Density-matrix bounds for oxirene (C₂H₂O) as the C1–C2 bond stretches, (8e, 8o)

The model geometry is planar C2v, with these bond lengths in Å: C1–C2 1.27; each C–O 1.48; C1–H1, C2–H2 1.08. Angle: H1–C1–C2 162°. From there C1–C2 is set to r = 1.2, 1.27, 1.4, 1.5, 1.7, 1.8 and 2 Å, with the other exactly given coordinates fixed. At each point H is the Coulomb Hamiltonian of 8 electrons in the 8 natural orbitals of a ¹A₁ CASSCF/cc-pVDZ solution, with 7 inner orbitals (4 a₁, 1 b₁, 2 b₂) kept full. This finite model is defined by its integrals in double precision, and its lower bounds say nothing about the continuum.

Orbitals at 1.27 Å (C2v labels; main atomic weights):
1 (a₁): σ(C–C, C–H); C 2s 47%, H 1s 35%
2 (b₂): σ(C–H); H 1s 40%, C 2p 36%
3 (a₁): σ(C1–C2); C 2p 82%
4 (b₁): π(C1–C2); C 2p 97%
5 (a₂): π*(C1–C2); C 2p 99%
6 (b₂): σ*(C–C, C–H); C 2s 48%, C 2p 29%
7 (a₁): σ*(C–H); H 1s 55%, C 2s 24%
8 (b₂): σ*(C–C, C–H); C 2p 53%, H 1s 37%

E(r) is H's lowest singlet eigenvalue, in millihartree (mEh) from −151.592 hartree. The correlation energy will mean its depth below the restricted Hartree–Fock solution of H that is reached from Φ, the closed-shell determinant of these orbitals with most weight in that state. How do the lower bounds hold up along this path, and do MP2 or coupled cluster fall below them?

Energy bounds are rounded outwards (lower ones down, upper ones up), and MP2, CCSD and CCSD(T) energies towards E. The bounds' gaps, and the percentages that follow, come from the printed numbers.

⟨H⟩ is linear in the one- and two-electron density matrices (the moments), so its minimum under conditions that every state obeys is a lower bound, here certified in interval arithmetic. The minimizing moments are called the optimum. With annihilators a, occupations n = a†a and their total N, ⟨B†B⟩ ≥ 0 for any linear combination B of monomials aa (D), a†a† (Q) or a†a (G). For aaa (T1) or a†aa (T2), the three-electron terms cancel in ⟨B†B + BB†⟩ ≥ 0. The moments are spin-invariant, and obey the sum rules ⟨X(N − 8)⟩ = ⟨XS_z⟩ = 0 for X = 1 or a†a.

Full CI gives the trial state Ψ (¹A₁), which is numerically exact, so the gaps below are the lower bounds' own slack.
r | natural occupations | weight of Φ | correlation energy | E ≤
1.2 Å | 1.98 1.98 1.98 1.93 0.07 0.02 0.02 0.01 | 0.94 | 96.7 | −92.672
1.27 Å | 1.98 1.98 1.98 1.91 0.09 0.03 0.02 0.01 | 0.93 | 104 | −103.980
1.4 Å | 1.98 1.98 1.97 1.87 0.14 0.04 0.02 0.02 | 0.90 | 120 | −89.908
1.5 Å | 1.98 1.98 1.95 1.81 0.19 0.05 0.02 0.02 | 0.86 | 136 | −62.665
1.7 Å | 1.98 1.98 1.91 1.59 0.41 0.10 0.02 0.02 | 0.74 | 176 | 2.591
1.8 Å | 1.98 1.98 1.86 1.41 0.59 0.15 0.02 0.02 | 0.64 | 204 | 31.835
2 Å | 1.98 1.98 1.66 1.03 0.97 0.34 0.02 0.02 | 0.39 | 280 | 72.985

Lower bounds, with each gap as a share of the correlation energy:
r | DQ | DQG | DQG+T1 | DQG+T1+T2
1.2 Å | −782 (713%) | −104.62 (12%) | −95.28 (2.7%) | −92.933 (0.27%)
1.27 Å | −949 (813%) | −116.97 (12%) | −106.89 (2.8%) | −104.301 (0.31%)
1.4 Å | −1225 (946%) | −105.11 (13%) | −93.52 (3.0%) | −90.390 (0.40%)
1.5 Å | −1387 (974%) | −79.74 (13%) | −66.84 (3.1%) | −63.317 (0.48%)
1.7 Å | −1615 (919%) | −17.05 (11%) | −2.08 (2.7%) | 1.625 (0.55%)
1.8 Å | −1696 (847%) | 12.63 (9.4%) | 27.54 (2.1%) | 30.953 (0.43%)
2 Å | −1824 (677%) | 56.65 (5.8%) | 70.40 (0.92%) | 72.714 (0.097%)
mean seconds | 0.2 | 0.3 | 0.7 | 3.3

Next is the DQG optimum, uncertified. An eigenvalue is the least value of a condition's mean square over B with coefficients of norm 1 (– if above −10⁻⁵).
r | DQG gap | largest difference from Ψ's occupations | T1 eigenvalue | T2 eigenvalue | gap closed by T1
1.2 Å | 11.948 | 0.011 | −0.0050 | −0.0079 | 78%
1.27 Å | 12.99 | 0.013 | −0.0054 | −0.0088 | 78%
1.4 Å | 15.202 | 0.018 | −0.0068 | −0.011 | 76%
1.5 Å | 17.075 | 0.019 | −0.0085 | −0.014 | 76%
1.7 Å | 19.641 | 0.013 | −0.014 | −0.022 | 76%
1.8 Å | 19.205 | 0.037 | −0.016 | −0.024 | 78%
2 Å | 16.335 | 0.031 | −0.037 | −0.060 | 84%

At 1.27 Å, Ψ has the leading weights |22220000⟩ 0.928, |22202000⟩ 0.033, |22111100⟩ 0.0071 (digits are occupations of that point's natural orbitals, in order). The DQG optimum violates T2, for example on orbitals 1 [σ(C–C, C–H)], 2 [σ(C–H)] and 4 [π(C1–C2)]. Take B₁ = a†₁↓a₄↑a₂↑ and B₂ = a†₂↓a₄↑a₁↑ (braces are anticommutators).
rounded mean of | Ψ | DQG
{B₁†, B₁} = (1−n₁↓)n₂↑n₄↑ + n₁↓(1−n₂↑)(1−n₄↑) = n₁↓ − n₁↓n₂↑ − n₁↓n₄↑ + n₂↑n₄↑ | 0.0043 | 0.0025
{B₂†, B₂} = n₁↑(1−n₂↓)n₄↑ + (1−n₁↑)n₂↓(1−n₄↑) | 0.0055 | 0.0009
{B₁†, B₂} = −[n₄↑ + (1−n₄↑)]a†₂↑a†₂↓a₁↓a₁↑ = −a†₂↑a†₂↓a₁↓a₁↑ | −0.0033 | −0.0032
In the last column the cross term's size exceeds the Cauchy–Schwarz limit √(0.0025×0.0009) = 0.0015. For B = B₁ + B₂, ⟨B†B + BB†⟩ = 0.0025 + 0.0009 − 2×0.0032 = −0.0030, against 0.0032 in Ψ. Alone, this 2×2 block gives E ≥ −116.90, closing 0.5% of the gap.

That optimum also violates T1, for example on orbitals 3 [σ(C1–C2)], 6 [σ*(C–C, C–H)], 7 [σ*(C–H)] and 8 [σ*(C–C, C–H)]. Take B₁ = a₈↑a₇↓a₃↑ and B₂ = a₇↓a₆↑a₃↑.
rounded mean of | Ψ | DQG
{B₁†, B₁} = n₃↑n₇↓n₈↑ + (1−n₃↑)(1−n₇↓)(1−n₈↑) = 1 − n₃↑ − n₇↓ − n₈↑ + n₃↑n₇↓ + n₃↑n₈↑ + n₇↓n₈↑ | 0.0092 | 0.0074
{B₂†, B₂} = n₃↑n₆↑n₇↓ + (1−n₃↑)(1−n₆↑)(1−n₇↓) | 0.0057 | 0.0044
{B₁†, B₂} = −[n₃↑n₇↓ − (1−n₃↑)(1−n₇↓)]a†₈↑a₆↑ = (1 − n₃↑ − n₇↓)a†₈↑a₆↑ | 0.0054 | 0.0070
In the last column the cross term's size exceeds the Cauchy–Schwarz limit √(0.0074×0.0044) = 0.0057. For B = B₁ − B₂, ⟨B†B + BB†⟩ = 0.0074 + 0.0044 − 2×0.0070 = −0.0022, against 0.0041 in Ψ. Alone, this 2×2 block gives E ≥ −116.92, closing 0.4% of the gap.

At 1.7 Å, where the DQG gap is largest in mEh, Ψ has the leading weights |22220000⟩ 0.742, |22202000⟩ 0.171, |22111100⟩ 0.031. The DQG optimum violates T2, for example on orbitals 3 [σ(C1–C2)] and 4 [mixed π]. For B = a†₃↓a₄↑a₃↑, {B†, B} = n₃↑(1−n₃↓)n₄↑ + (1−n₃↑)n₃↓(1−n₄↑) = n₃↓ − n₃↑n₃↓ + n₃↑n₄↑ − n₃↓n₄↑ has the mean 0.001 in Ψ, but −0.004 in that optimum. Alone, this inequality gives E ≥ −16.71, closing 1.7% of the gap.

That optimum also violates T1, for example on orbitals 4 [mixed π] and 5 [π*(C1–C2)]. For B = a₅↑a₄↓a₄↑, {B†, B} = n₄↑n₄↓n₅↑ + (1−n₄↑)(1−n₄↓)(1−n₅↑) = 1 − n₄↑ − n₄↓ − n₅↑ + n₄↑n₄↓ + n₄↑n₅↑ + n₄↓n₅↑ has the mean 0.001 in Ψ, but −0.003 in that optimum. Alone, this inequality gives E ≥ −16.93, closing 0.6% of the gap.

At 2 Å, Ψ has the leading weights |22220000⟩ 0.390, |22202000⟩ 0.365, |22111100⟩ 0.106. The DQG optimum violates T2, for example on orbitals 3 [mixed], 4 [mixed π], 5 [π*(C1–C2)] and 6 [σ*(C1–C2)]. Take B₁ = a†₅↓a₆↑a₄↑ and B₂ = a†₆↓a₆↑a₃↑.
rounded mean of | Ψ | DQG
{B₁†, B₁} = n₄↑(1−n₅↓)n₆↑ + (1−n₄↑)n₅↓(1−n₆↑) = n₅↓ − n₄↑n₅↓ + n₄↑n₆↑ − n₅↓n₆↑ | 0.434 | 0.467
{B₂†, B₂} = n₃↑n₆↑(1−n₆↓) + (1−n₃↑)(1−n₆↑)n₆↓ | 0.074 | 0.017
{B₁†, B₂} = −[n₆↑ + (1−n₆↑)]a†₄↑a†₆↓a₅↓a₃↑ = −a†₄↑a†₆↓a₅↓a₃↑ | −0.162 | −0.132
In the last column the cross term's size exceeds the Cauchy–Schwarz limit √(0.467×0.017) = 0.089. For B = B₁ + 3B₂, ⟨B†B + BB†⟩ = 0.467 + 9×0.017 − 6×0.132 = −0.172, against 0.128 in Ψ. Alone, this 2×2 block, the better of two tried, gives E ≥ 58.02, closing 8.4% of the gap.

MP2, CCSD (iterated from the CISD amplitudes) and CCSD(T) are floating-point values for the same H, on the restricted Hartree–Fock solution that Φ relaxes to. A value below a lower bound is marked with the first rung that shows it. Unmarked values lie above E.
r | HOMO–LUMO gap (hartree) | MP2 | CCSD | CCSD(T)
1.2 Å | 0.73 | −68.9 | −92.19 | −92.41
1.27 Å | 0.66 | −78.4 | −103.35 | −103.62
1.4 Å | 0.55 | −60.1 | −88.87 | −89.23
1.5 Å | 0.48 | −28.8 | −61.16 | −61.61
1.7 Å | 0.36 | 49.1 | 4.9 | 4.29
1.8 Å | 0.31 | 88.3 | 32.96 | 32.12
2 Å | 0.24 | 156.1 | 58.7 < DQG+T1 | 56.9 < DQG+T1
CCSD is below this H's exact energy at 2 Å, by at least 72.714 − 58.7 = 14.014 mEh (5.0% of the correlation energy). CCSD(T) is below this H's exact energy at 2 Å, by at least 72.714 − 56.9 = 15.814 mEh (5.6% of the correlation energy).

One point's lower bound and another's upper bound enclose E(2 Å) − E(1.27 Å), which the trial energies put at 176.965.
conditions | at least | at most | width over that
DQG | 56.65 − (−103.980) = 160.63 | 72.985 − (−116.97) = 189.955 | 17%
DQG+T1 | 70.40 − (−103.980) = 174.38 | 72.985 − (−106.89) = 179.875 | 3.1%
DQG+T1+T2 | 72.714 − (−103.980) = 176.694 | 72.985 − (−104.301) = 177.286 | 0.33%
DQG+T1 proves that 1.27 Å is the lowest of these points in this orbital space, whereas DQG cannot rule out 1.2 Å or 1.4 Å.